The Ising ferromagnet in a field on a three-dimensional net with coordination 5, 6 and 7, from its Lee–Yang zeros

The infinite net has sites A, B and C in each cell (r₁,r₂,r₃). The bonds are A–B, A–B(1,0,0), A–B(1,1,0), A–B(1,0,−1), A–C, A–C(0,0,−1), B–C, B–C(0,−1,0), B–C(−1,−1,0) and their translates, where a bare letter means cell 0. Relative to all spins up, each bond of unlike spins has weight u = e^(−2βJ) = 3/5, and each down spin z = e^(−2βh) = 1/2. Bound p = lim (ln Z)/N per site.

Bounds are rounded outwards (lower ones down, upper ones up), and the table's gaps come from the printed numbers.

By Lee and Yang all zeros lie at z = e^(iθ), so p is the mean of g(x) = ½ ln(1/4 + (1/2)x) over x = 2 − 2cos θ in [0, 4], and g's derivatives alternate in sign. The cluster expansion p = Σ bₖzᵏ gives cₖ = ⟨cos kθ⟩ = −k bₖ, and then ⟨x⟩ = 2 − 2c₁, ⟨x²⟩ = 6 − 8c₁ + 2c₂, and so on.

A cell has one site of coordination 5, one site of coordination 6 and one site of coordination 7, nine bonds, two triangles and four four-rings. Expanding the density of down spins on Weitz's tree of self-avoiding walks gives, per cell of three sites:
3b₁ = u⁵ + u⁶ + u⁷, so c₁ ≈ −0.05080
3b₂ = 2u⁹ + (5/2)u¹⁰ + 2u¹¹ − (7/2)u¹² − 4u¹³ − (1/2)u¹⁴, so c₂ ≈ −0.01953
3b₃ = 3u¹² + 4u¹³ + 16u¹⁴ − (11/3)u¹⁵ − 37u¹⁶ − 16u¹⁷ + (25/3)u¹⁸ + 16u¹⁹ + 10u²⁰ + (1/3)u²¹, so c₃ ≈ −0.01162
3b₄ = 7u¹⁵ + 12u¹⁶ + 36u¹⁷ + 29u¹⁸ − 94u¹⁹ − (703/4)u²⁰ − 80u²¹ + 155u²² + 255u²³ + (221/4)u²⁴ − 104u²⁵ − 76u²⁶ − 20u²⁷ − (1/4)u²⁸, so c₄ ≈ −0.007569
3b₅ = u¹⁷ + 13u¹⁸ + 59u¹⁹ + 74u²⁰ + 96u²¹ − 94u²² − 647u²³ − 981u²⁴ − (634/5)u²⁵ + 2093u²⁶ + 2326u²⁷ − 627u²⁸ − 2257u²⁹ − (5714/5)u³⁰ + 258u³¹ + 630u³² + 291u³³ + 35u³⁴ + (1/5)u³⁵, so c₅ ≈ −0.005203
The next cₖ are about −0.00378, −0.00285, −0.00220.

For k = 0, 1, …, the moments mₖ = ⟨xᵏ⟩ begin 1, 164188/78125, then about 6.36737, 21.3130, 74.7671, 269.555. The means of (4 − x)xᵏ begin 148312/78125, then about 2.03906, 4.15649, 10.4849, 29.5133. These means, and the rules and series below, use the unrounded cₖ.

A Gauss, Radau or Lobatto rule replaces the spectrum by a few weighted nodes with the same moments up to order K, fixing none, one or both ends of x's range as nodes. The others are the roots of a polynomial that is orthogonal under the weight which vanishes at those ends. The rule integrates a Hermite interpolant of g, whose remainder has one sign, so rules with a node at 0 give lower bounds and the others upper bounds.
K = 1: Lobatto gives 0.4746 g(0) + 0.5254 g(4) ≈ −0.329 + 0.213, so p ≥ −0.116.
   Gauss gives g(2.102), so p ≤ 0.132.
K = 2: Radau gives 0.3063 g(0) + 0.69365 g(3.0298) ≈ −0.2123 + 0.1970, so p ≥ −0.016.
   Radau gives 0.6488 g(1.074) + 0.3512 g(4) ≈ −0.0777 + 0.1424, so p ≤ 0.065.
K = 3: Lobatto gives 0.2245 g(0) + 0.50995 g(2.0384) + 0.2655 g(4) ≈ −0.1556 + 0.0608 + 0.1077, so p ≥ 0.012.
   Gauss, from the roots of x² − 4.06603x + 2.17784, gives 0.47547 g(0.63469) + 0.5245 g(3.431) ≈ −0.1347 + 0.1772, so p ≤ 0.043.
K = 4: Radau, from the roots of x² − 5.043x + 5.138, gives 0.1765 g(0) + 0.4004 g(1.417) + 0.4231 g(3.626) ≈ −0.1223 − 0.0085 + 0.1532, so p ≥ 0.022.
   Radau, from the roots of x² − 3.0617x + 1.0991, gives 0.3732 g(0.4153) + 0.4141 g(2.646) + 0.2127 g(4) ≈ −0.1459 + 0.0938 + 0.0862, so p ≤ 0.035.

Gaps are relative to the last row's midpoint, p ≈ 0.0285.
K | p ≥ | p ≤ | gap/p
5 | 0.0259 | 0.0309 | 18%
6 | 0.0274 | 0.0296 | 7.7%
7 | 0.02802 | 0.02895 | 3.3%
8 | 0.02828 | 0.02870 | 1.5%
These rules and 8 exact moments took 7 s. Up to K = 2 the lower rules don't beat the trivial p ≥ 0. The cluster expansion begins with about 0.02540 + 0.002441 + 0.0004840 + 0.0001183 ≈ 0.02844. Over a range of z, until the bounds grow wide, K = 8 gives:
z | p ≥ | p ≤
1/10 | 0.005182 | 0.005183
1/4 | 0.013379 | 0.013381
1/2 | 0.02828 | 0.02870

The magnetization is M = ⟨(3/4)/(1/4 + (1/2)x)⟩. That function's derivatives have the opposite signs, so the K = 8 rules swap sides and give 0.9314 ≤ M ≤ 0.9388. Using only |cₖ| ≤ 1 beyond order 8 would leave a gap of 0.00079 in p, 1.9 times the one in the row K = 8.